Sturmian bounds for He₂H₃⁶⁺ as a piece of the triangular lattice

Nuclei 1–5, of charges 2, 1, 1, 1, 2, are fixed in the xy plane at (0,2), (1,1), (2,0), (3,1) and (4,2), with x in units of 0.4 and y in units of 0.4√3. An electron in ℝ³, at distances r₁, …, r₅ from them, has H = −½Δ − 2/r₁ − 1/r₂ − 1/r₃ − 1/r₄ − 2/r₅ in atomic units. We enclose its ground energy E.

Bounds are rounded outwards (lower ones down, upper ones up), and the ratios Mv/v up for E's lower bound and down for its upper one. Gaps and percentages of −E come from the printed bounds.

The point group C₂v makes the sites within {1,5} and {2,4} equivalent. The table gives the distances Rᵢⱼ, the potential of the other charges Zⱼ, and ⟨H⟩ (rounded up) in each nucleus's own 1s orbital. Distances, overlaps and matrices are shown rounded, but used unrounded.
site | to 1 | to 2 | to 3 | to 4 | to 5 | Σ Zⱼ/Rᵢⱼ | 1s energy
1 | 0 | 0.8 | 1.6 | 1.39 | 1.6 | 3.85 | −5.69
2 | 0.8 | 0 | 0.8 | 0.8 | 1.39 | 6.44 | −4.91
3 | 1.6 | 0.8 | 0 | 0.8 | 1.6 | 5.00 | −4.32
Site 1 gives E ≤ −5.69, and merging all 7 units of charge gives E ≥ −24.5.

In the inner product of −½Δ + k²/2, k/rᵢ = Σₙ Pᵢₙ/n, where Pᵢₙ projects on the n² Sturmians of shell n about site i (hydrogen orbitals, all with exponent k). So H ≥ −k²/2 exactly when K = Σ ZᵢPᵢₙ/n is at most k (Birman–Schwinger). Past shell N, replacing 1/n by 1/(N+1) raises K and gives a lower bound on E, while replacing it by 0 gives an upper bound. As Σₙ Pᵢₙ = 1, either leaves a finite matrix.

For N = 1, K ≤ 3.5 + ½Σ ZᵢPᵢ₁, and that sum's nonzero eigenvalues are those of Mᵢⱼ = S(Rᵢⱼ)Zⱼ, with the overlap S(R) = (1+kR)e^(−kR). For a positive v, the top one lies between the least and greatest (Mv)ᵢ/vᵢ (Collatz–Wielandt). At k = 4.6, S(0.8) = 0.118, S(1.39) = 0.013 and S(1.6) = 0.0053. Here are M, with its columns summed over equivalent sites, and a v:
M | 1,5 | 2,4 | 3 | v | Mv/v
1 | 2.011 | 0.131 | 0.005 | 1 | 2.147
2 | 0.261 | 1.118 | 0.118 | 1 | 1.498
3 | 0.021 | 0.236 | 1 | 1 | 1.258
So K ≤ 3.5 + 2.147/2 ≤ 4.6, and E ≥ −10.58.
For the upper bound, K ≥ Σ ZᵢPᵢ₁. At k = 2.6, S(0.8) = 0.385, S(1.39) = 0.125 and S(1.6) = 0.081. Here are M, with its columns summed over equivalent sites, and a v:
M | 1,5 | 2,4 | 3 | v | Mv/v
1 | 2.161 | 0.510 | 0.081 | 3 | 2.724
2 | 1.020 | 1.385 | 0.385 | 3 | 2.661
3 | 0.322 | 0.770 | 1 | 2 | 2.637
So K reaches 2.637 ≥ 2.6, and E ≤ −3.38.

More shells, with k tuned, give these bounds in interval arithmetic. Only functions invariant under C₂v are needed, as the ground state is positive.
N | functions | tail 7/(N+1) | lower | upper | gap/(−E) | time
1 | 3 | 7/2 | −10.3 | −3.5 | 101% | 20 ms
2 | 11 | 7/3 | −7.47 | −5.11 | 35% | 10 ms
3 | 27 | 7/4 | −6.91 | −6.21 | 10% | 10 ms
4 | 53 | 7/5 | −6.80 | −6.57 | 3.4% | 20 ms
6 | 146 | 1 | −6.748 | −6.684 | 0.95% | 30 ms
8 | 310 | 7/9 | −6.736 | −6.707 | 0.43% | 70 ms
12 | 931 | 7/13 | −6.729 | −6.718 | 0.16% | 0.8 s
15 | 1732 | 7/16 | −6.7267 | −6.7209 | 0.086% | 2.9 s
From N = 8 to 15 the gap falls like N^−2.6. The upper bound passes site 1's −5.69 by N = 3. An uncertified Ritz calculation in 269 Gaussians gives −6.7244.

A cut only misprices the weight beyond it. Here, uncertified, are the N = 15 trial state's weights ⟨Pᵢₙ⟩ in percent, the Gaussians' ⟨1/rᵢ⟩ = −∂E/∂Zᵢ, and the same derivative of the N = 2 lower bound.
site | n=1 | 2 | 3 | 4 | 5 | n>5 | ⟨1/rᵢ⟩ | at N=2
1 | 23.6 | 26.3 | 27.2 | 14.8 | 3.8 | 4.3 | 1.22 | 1.93
2 | 34.0 | 38.8 | 17.3 | 4.9 | 2.1 | 2.9 | 1.46 | 1.52
3 | 9.3 | 28.5 | 35.9 | 16.5 | 3.4 | 6.4 | 0.980 | 1.16
So ⟨−½Δ⟩ ≈ −6.724 + 4×1.22 + 2×1.46 + 0.980 ≈ 2.1. Cutting only some sites from 8 shells to 2 drops the lower bound from −6.736 to −7.054 for {1,5} (4.7% of −E), −6.826 for {3} (1.3%) and −6.820 for {2,4} (1.2%).

Changing the charge of {3}, at N = 8:
charge | E
0.25 | [−6.054, −6.023]
0.5 | [−6.272, −6.241]
0.75 | [−6.498, −6.468]
1 | [−6.736, −6.707]
1.25 | [−6.989, −6.960]
1.5 | [−7.262, −7.233]
E is concave in it, with slope −⟨1/r₃⟩. So the chords from 1 to 0.25 and 1.5 prove 0.87 ≤ ⟨1/r₃⟩ ≤ 1.11.